Rotating before bounding: a compass model on a square with a triangular roof

Each site has a spin ½ with Pauli matrices X, Y, Z, and a string is a product of these. Enclose the lowest eigenvalue E₀ of
  (a) H = −2X₁X₂ − Y₁Y₄ − 2Z₁Z₅ − Z₂Z₃ − 2Y₂Y₅ − 2X₃X₄
  (b) H = Z₁Z₂ + Y₁Y₄ + X₁X₅ + X₂X₃ + Y₂Y₅ + X₃X₄
  (c) H = −X₁X₂ − Z₁Z₄ − X₁X₅ − Z₂Z₃ − Y₂Y₅ − X₃X₄

Bounds, including intermediate ones, are rounded outwards (lower ones down, upper ones up). Percentages come from the rounded numbers as printed.

(a) A sum Σ aP of mutually anticommuting strings squares to Σ a², so it is at least −√(Σ a²). Splitting the terms into such groups,
  −2X₁X₂ − 2Z₁Z₅ − 2Y₂Y₅ ≥ −√(4 + 4 + 4) = −2√3
  −2X₃X₄ − Y₁Y₄ ≥ −√(4 + 1) = −√5
  −Z₂Z₃ ≥ −1
and E₀ ≥ −1 − 2√3 − √5 ≥ −6.7002.

A unitary U = exp(iθG/2) keeps the spectrum but changes this bound, so G and θ can be chosen to improve it. A string P that anticommutes with G becomes U†PU = cP + i·sPG, where c = cos θ and s = sin θ. G = Z₁Y₂X₅ with c = 0.6, s = −0.8 sends
  −Y₁Y₄ → −0.6Y₁Y₄ − 0.8X₁Y₂Y₄X₅, −2Z₁Z₅ → −1.2Z₁Z₅ − 1.6Y₂Y₅, −Z₂Z₃ → −0.6Z₂Z₃ + 0.8Z₁X₂Z₃X₅, −2Y₂Y₅ → −1.2Y₂Y₅ + 1.6Z₁Z₅
and gives H′ = −2X₁X₂ − 0.6Y₁Y₄ − 0.8X₁Y₂Y₄X₅ + 0.4Z₁Z₅ − 2.8Y₂Y₅ − 0.6Z₂Z₃ + 0.8Z₁X₂Z₃X₅ − 2X₃X₄.

Grouping again,
  −2X₁X₂ − 0.6Z₂Z₃ − 0.8X₁Y₂Y₄X₅ − 2.8Y₂Y₅ ≥ −3.584
  −2X₃X₄ − 0.6Y₁Y₄ + 0.8Z₁X₂Z₃X₅ ≥ −2.237
  0.4Z₁Z₅ ≥ −0.4
so E₀ ≥ −6.221.

For an upper bound, use the original H and start from the uniform mixture with X₃X₄ = Z₁Z₅ = 1. Apply U in turn for
  G = Z₁Y₂X₅, c₁ = 21/29, s₁ = 20/29
  G = Y₁X₂Z₅, c₂ = 21/29, s₂ = −20/29
  G = Y₁X₃Z₄, c₃ = 24/25, s₃ = −7/25
  G = Z₂Y₃X₄, c₄ = 40/41, s₄ = 9/41
Only products of the fixed strings have nonzero means in the starting state, so ⟨X₁X₂⟩ = −c₁s₂c₃c₄ = 16128/34481, ⟨Y₁Y₄⟩ = −s₃c₄ = 56/205, ⟨Z₁Z₅⟩ = c₁c₂c₃ = 10584/21025, ⟨Z₂Z₃⟩ = c₃s₄ = 216/1025, ⟨Y₂Y₅⟩ = s₁c₄ = 800/1189, ⟨X₃X₄⟩ = c₃c₄ = 192/205. This gives ⟨H⟩ = −2·(16128/34481) − 56/205 − 2·(10584/21025) − 216/1025 − 2·(800/1189) − 2·(192/205) ≤ −5.6450.

Hence −6.221 ≤ E₀ ≤ −5.6450, a gap of 10% of the trial energy's depth below the spectrum's mean (at 0). Numerically (uncertified) E₀ ≈ −5.8416, so the lower bound has 66% of the slack.

(b) Grouping the terms,
  Z₁Z₂ + X₂X₃ + Y₂Y₅ ≥ −√(1 + 1 + 1) = −√3
  Y₁Y₄ + X₁X₅ ≥ −√(1 + 1) = −√2
  X₃X₄ ≥ −1
and E₀ ≥ −1 − √2 − √3 ≥ −4.1463.

G = X₁Y₂Z₅ with c = 0.6, s = −0.8 sends
  Y₁Y₄ → 0.6Y₁Y₄ − 0.8Z₁Y₂Y₄Z₅, X₁X₅ → 0.6X₁X₅ − 0.8Y₂Y₅, X₂X₃ → 0.6X₂X₃ + 0.8X₁Z₂X₃Z₅, Y₂Y₅ → 0.6Y₂Y₅ + 0.8X₁X₅
and gives H′ = Z₁Z₂ + 0.6Y₁Y₄ − 0.8Z₁Y₂Y₄Z₅ + 1.4X₁X₅ − 0.2Y₂Y₅ + 0.6X₂X₃ + 0.8X₁Z₂X₃Z₅ + X₃X₄.
G = Z₁Y₂X₃Z₄Z₅ with c = 0.6, s = 0.8 sends
  Z₁Z₂ → 0.6Z₁Z₂ + 0.8X₂X₃Z₄Z₅, −0.8Z₁Y₂Y₄Z₅ → −0.48Z₁Y₂Y₄Z₅ + 0.64X₃X₄, −0.2Y₂Y₅ → −0.12Y₂Y₅ + 0.16Z₁X₃Z₄X₅, 0.6X₂X₃ → 0.36X₂X₃ − 0.48Z₁Z₂Z₄Z₅, X₃X₄ → 0.6X₃X₄ + 0.8Z₁Y₂Y₄Z₅
and gives H″ = 0.6Z₁Z₂ + 0.8X₂X₃Z₄Z₅ + 0.6Y₁Y₄ + 0.32Z₁Y₂Y₄Z₅ + 1.24X₃X₄ + 1.4X₁X₅ − 0.12Y₂Y₅ + 0.16Z₁X₃Z₄X₅ + 0.36X₂X₃ − 0.48Z₁Z₂Z₄Z₅ + 0.8X₁Z₂X₃Z₅.

Grouping again,
  0.6Z₁Z₂ + 0.6Y₁Y₄ + 1.4X₁X₅ + 0.8X₁Z₂X₃Z₅ + 0.8X₂X₃Z₄Z₅ ≥ −1.99
  0.36X₂X₃ + 0.32Z₁Y₂Y₄Z₅ − 0.12Y₂Y₅ ≥ −0.497
  1.24X₃X₄ + 0.16Z₁X₃Z₄X₅ − 0.48Z₁Z₂Z₄Z₅ ≥ −1.34
so E₀ ≥ −3.827.

For an upper bound, use the original H and start from the uniform mixture with X₂X₃ = X₃X₄ = X₁X₅ = −1. Apply U in turn for
  G = Y₁X₃Z₄, c₁ = 15/17, s₁ = −8/17
  G = Z₂X₃Y₅, c₂ = 15/17, s₂ = −8/17
  G = Z₁Y₂X₃, c₃ = 12/13, s₃ = 5/13
Then ⟨Z₁Z₂⟩ = −c₂s₃ = −75/221, ⟨Y₁Y₄⟩ = s₁c₃ = −96/221, ⟨X₁X₅⟩ = −c₁c₂c₃ = −2700/3757, ⟨X₂X₃⟩ = −c₂c₃ = −180/221, ⟨Y₂Y₅⟩ = s₂ = −8/17, ⟨X₃X₄⟩ = −c₁ = −15/17. This gives ⟨H⟩ = −75/221 − 96/221 − 2700/3757 − 180/221 − 8/17 − 15/17 ≤ −3.6598.

Hence −3.827 ≤ E₀ ≤ −3.6598, a gap of 4.6% of the trial energy's depth below the spectrum's mean (at 0). Numerically E₀ ≈ −3.6853, so the lower bound has 85% of the slack.

(c) Grouping the terms,
  −X₁X₂ − Z₂Z₃ − Y₂Y₅ ≥ −√(1 + 1 + 1) = −√3
  −Z₁Z₄ − X₁X₅ ≥ −√(1 + 1) = −√2
  −X₃X₄ ≥ −1
and E₀ ≥ −1 − √2 − √3 ≥ −4.1463.

G = Z₂Y₃X₄ with c = 0.96, s = −0.28 sends
  −X₁X₂ → −0.96X₁X₂ + 0.28X₁Y₂Y₃X₄, −Z₁Z₄ → −0.96Z₁Z₄ − 0.28Z₁Z₂Y₃Y₄, −Z₂Z₃ → −0.96Z₂Z₃ + 0.28X₃X₄, −Y₂Y₅ → −0.96Y₂Y₅ − 0.28X₂Y₃X₄Y₅, −X₃X₄ → −0.96X₃X₄ − 0.28Z₂Z₃
and gives H′ = −0.96X₁X₂ + 0.28X₁Y₂Y₃X₄ − 0.96Z₁Z₄ − 0.28Z₁Z₂Y₃Y₄ − X₁X₅ − 1.24Z₂Z₃ − 0.68X₃X₄ − 0.96Y₂Y₅ − 0.28X₂Y₃X₄Y₅.

Grouping again,
  −0.96X₁X₂ − 1.24Z₂Z₃ − 0.96Y₂Y₅ ≥ −1.839
  −0.68X₃X₄ + 0.28X₁Y₂Y₃X₄ − 0.28X₂Y₃X₄Y₅ ≥ −0.787
  −0.96Z₁Z₄ − 0.28Z₁Z₂Y₃Y₄ − X₁X₅ ≥ −1.415
so E₀ ≥ −4.041.

For an upper bound, use the original H and take these blocks side by side (unnormalized, with Z = 1 on ↑):
  3|↑↑⟩ + 2|↑↓⟩ + 2|↓↑⟩ + 3|↓↓⟩ on sites 1 and 4, with ⟨X₁⟩ = ⟨X₄⟩ = 12/13, ⟨Z₁Z₄⟩ = 5/13
  2|↑↑↑⟩ + 3|↑↑↓⟩ + |↑↓↑⟩ + 2|↑↓↓⟩ + 2|↓↑↑⟩ + |↓↑↓⟩ + 3|↓↓↑⟩ + 2|↓↓↓⟩ on sites 2, 3 and 5, with ⟨X₂⟩ = 7/9, ⟨X₃⟩ = ⟨X₅⟩ = 8/9, ⟨Y₂Y₅⟩ = ⟨Z₂Z₃⟩ = 4/9
A term's mean is the product of its parts' means in the blocks. This gives ⟨H⟩ = −(12/13)·(7/9) − 5/13 − (12/13)·(8/9) − 4/9 − 4/9 − (8/9)·(12/13) = −425/117 ≤ −3.6324.

Hence −4.041 ≤ E₀ ≤ −3.6324, a gap of 11% of the trial energy's depth below the spectrum's mean (at 0). Numerically E₀ ≈ −3.6955, so the lower bound has 85% of the slack.